Delsarte–Yudin bounds for 110 pure states on ℂP² with the logarithmic repulsion −ln r

N = 110 pure states of a system with 3 levels act as classical particles. Unit vectors x and y have the distance r = √(1 − |⟨x,y⟩|²). The energy E sums −ln r over all 5995 pairs, and E₀ is its minimum.

Bounds are rounded outwards (lower ones down, upper ones up). Gaps come from the printed bounds, and shares of the gap are rounded so that they add up.

With t = |⟨x,y⟩|², a pair has f(t) = −½ ln(1 − t). The zonal polynomials of ℂP² are P₁ = (3t − 1)/2, P₂ = (10t² − 8t + 1)/3, P₃ = (35t³ − 45t² + 15t − 1)/4, P₄ = (126t⁴ − 224t³ + 126t² − 24t + 1)/5, P₅ = (462t⁵ − 1050t⁴ + 840t³ − 280t² + 35t − 1)/6, P₆ = (1716t⁶ − 4752t⁵ + 4950t⁴ − 2400t³ + 540t² − 48t + 1)/7, … By the addition theorem, each structure factor S_k = 1 + (1/55) Σ_pairs P_k(t) is a sum of squares. For h = Σ c_k P_k,
E = 6050 c₀ − 55 h(1) + Σ_pairs (f − h) + 55 Σ_(k≥1) c_k S_k,
so E₀ ≥ 6050 c₀ − 55 h(1) if h ≤ f and c₁, c₂, … ≥ 0.

Where should h touch f? The uniform moments are ⟨t^j⟩ = 1/3, 1/6, 1/10, 1/15, 1/21, 1/28, 1/36, … If S₁ to S_m vanished, a particle's 109 partners would have Σ t^j = 110⟨t^j⟩ − 1 = 107/3, 52/3, 10, 19/3, 89/21, 41/14, 37/18, … up to j = m. Rule m, the Gauss or Radau quadrature for these sums, puts w partners at each root t of a polynomial. As f's derivatives are nonnegative, its Hermite interpolant there is an h ≤ f. Each has c_k ≥ 0, and proves E₀ ≥ 55 Σ w f. The last column is the rule's own 1 + Σ w P_(m+1)(t), which no real configuration can make negative. All entries are calculated from the unrounded t and w.
m | polynomial | t (w) | f(t) | lower bound | S_(m+1)
1 | 327t − 107 | 0.327 (109) | 0.1982 | 1188 | −19
2 | t(107t − 52) | 0 (35.61), 0.486 (73.39) | 0, 0.3327 | 1343.1 | −14
3 | 505t² − 386t + 46 | 0.148 (67.28), 0.617 (41.72) | 0.07992, 0.4794 | 1395.8 | −6.8
4 | t(46t² − 43t + 8) | 0 (16.96), 0.256 (63.44), 0.678 (28.6) | 0, 0.1481, 0.5673 | 1409.08 | −4.4
5 | 259t³ − 297t² + 87t − 5 | 0.076 (38.5), 0.357 (49.24), 5/7 (21.26) | 0.03940, 0.2205, 0.6264 | 1413.22 | −0.74
6 | t(70t³ − 84t² + 27t − 2) | 0 (5.5), 0.106 (37.77), 0.376 (45.37), 0.719 (20.35) | 0, 0.05595, 0.2355, 0.6339 | 1413.511 | 4.0
At m = 7, 126t⁴ + 56t³ − 189t² + 66t − 4 has a root outside (0, 1). Rule 6 has S₈ = 2.5, S₉ = −3.0, S₁₀ = 2.4, S₁₁ = 0.86, S₁₂ = 1.3.

For an explicit h of degree 5, round the nodes to 0.1, 0.1, 0.35, 0.35, 0.7, 0.7 (doubled where h is tangent). Calculated unrounded and shown to 6 decimals, f's divided differences are
order 0: 0.05268, 0.05268, 0.215391, 0.215391, 0.601986, 0.601986
order 1: 0.555556, 0.650845, 0.769231, 1.104557, 1.666667
order 2: 0.381157, 0.473544, 0.958075, 1.606028
order 3: 0.369548, 0.807552, 1.851294
order 4: 0.730007, 1.73957
order 5: 1.682605
h = 0.05268 + 0.555556(t − 0.1) + 0.381157(t − 0.1)² + 0.369548(t − 0.1)²(t − 0.35) + 0.730007(t − 0.1)²(t − 0.35)² + 1.682605(t − 0.1)²(t − 0.35)²(t − 0.7)
= −0.000906 + 0.525055t + 0.002874t² + 1.231092t³ − 1.962161t⁴ + 1.682605t⁵
= 0.247014 + 0.646635 P₁ + 0.319809 P₂ + 0.169363 P₃ + 0.073887 P₄ + 0.021852 P₅.
Here f − h = (t − 0.1)²(t − 0.35)²(t − 0.7)² f⁽⁶⁾(ξ)/720 ≥ 0, h(1) = 1.47856 and E₀ ≥ 1413.1.

Rule 6 violates S₉ ≥ 0. Linear programs go further, with h ≤ f proved in interval arithmetic.
degree | k > 6 held at S_k ≈ 0 | nearest shells t (w) with w ≥ 0.01, uncertified | lower bound | next S_k ≤ −0.002 (k ≤ 22) | seconds
9 | 9 | 0.204 (21.39), 0.394 (38.64), 0.72 (19.96) | 1413.569 | S₁₀ = −0.44 | 0.07
10 | 9, 10 | 0.232 (21.44), 0.4 (35.71), 0.72 (19.86) | 1413.579 | S₁₃ = −0.21 | 0.07
13 | 9, 10, 13 | 0.235 (21.3), 0.401 (35.44), 0.72 (19.86) | 1413.580 | S₁₆ = −0.19 | 0.09
16 | 9, 10, 13, 16 | 0.237 (21.14), 0.401 (35.35), 0.72 (19.86) | 1413.580 | – | 0.1

The best of 321 numerical descents has, numerically, 110 inequivalent sites, with t from 0.0004 to 0.786. Its verified energy gives 1413.580 ≤ E₀ ≤ 1414.295. Random positions average 1498.75, so the correlation energy (the amount that the upper bound saves) is 84.46. Relative to the correlation energy, the gap is 268% at degree 1, 84% at 2, 22% at 3, 6.2% at 4, 1.3% at 5, 0.93% at 6, 0.86% at 9, 0.85% at 10, 0.85% at 13 and 0.85% at 16.

Of the remaining gap of 0.715, Σ (f − h) supplies 28.3% (all shares are uncertified, and from unrounded values). Here the trial's pairs are assigned to the relaxed optimum's nearest shell in t:
r | partners, relaxed | partners, trial | share of gap
0.529 | 19.9 | 20.04 | 24.6%
0.774 | 35.3 | 33.09 | 3.6%
0.874 | 21.1 | 22.93 | 0.1%
0.960 | 17.3 | 17.53 | under 0.1%
0.973 | 14.9 | 12.02 | under 0.1%
1.000 | 0.50 | 3.4 | under 0.1%
The S_k supply 71.7%, with 3.4% from those that the next table leaves out. Forbidding P_k at degree 16 adds the last column to the relative gap. A 0 means zero within the solvers' tolerance.
k | c_k | relaxed S_k | trial S_k | share of gap | loss
1 | 0.651 | 0 | 1.7×10⁻⁶ | under 0.1% | 1200%
2 | 0.331 | 0 | 6.0×10⁻⁵ | 0.1% | 216%
4 | 0.0943 | 0 | 0.0043 | 3.1% | 17%
5 | 0.0371 | 0 | 0.036 | 10.2% | 4.9%
6 | 0.00865 | 0 | 0.78 | 52.3% | 0.12%
7 | 0 | 4.5 | 3.1 | 0% | 0
8 | 0 | 0.64 | 0.89 | 0% | 0
9 | 0.000810 | 0 | 0.42 | 2.6% | 0.082%

No slack term can exceed the gap, so a ground state has every r ≥ 0.1 (by interval bounds on the last f − h; the trial's least is 0.463) and S₁ ≤ 0.715/(55c₁) ≤ 0.020.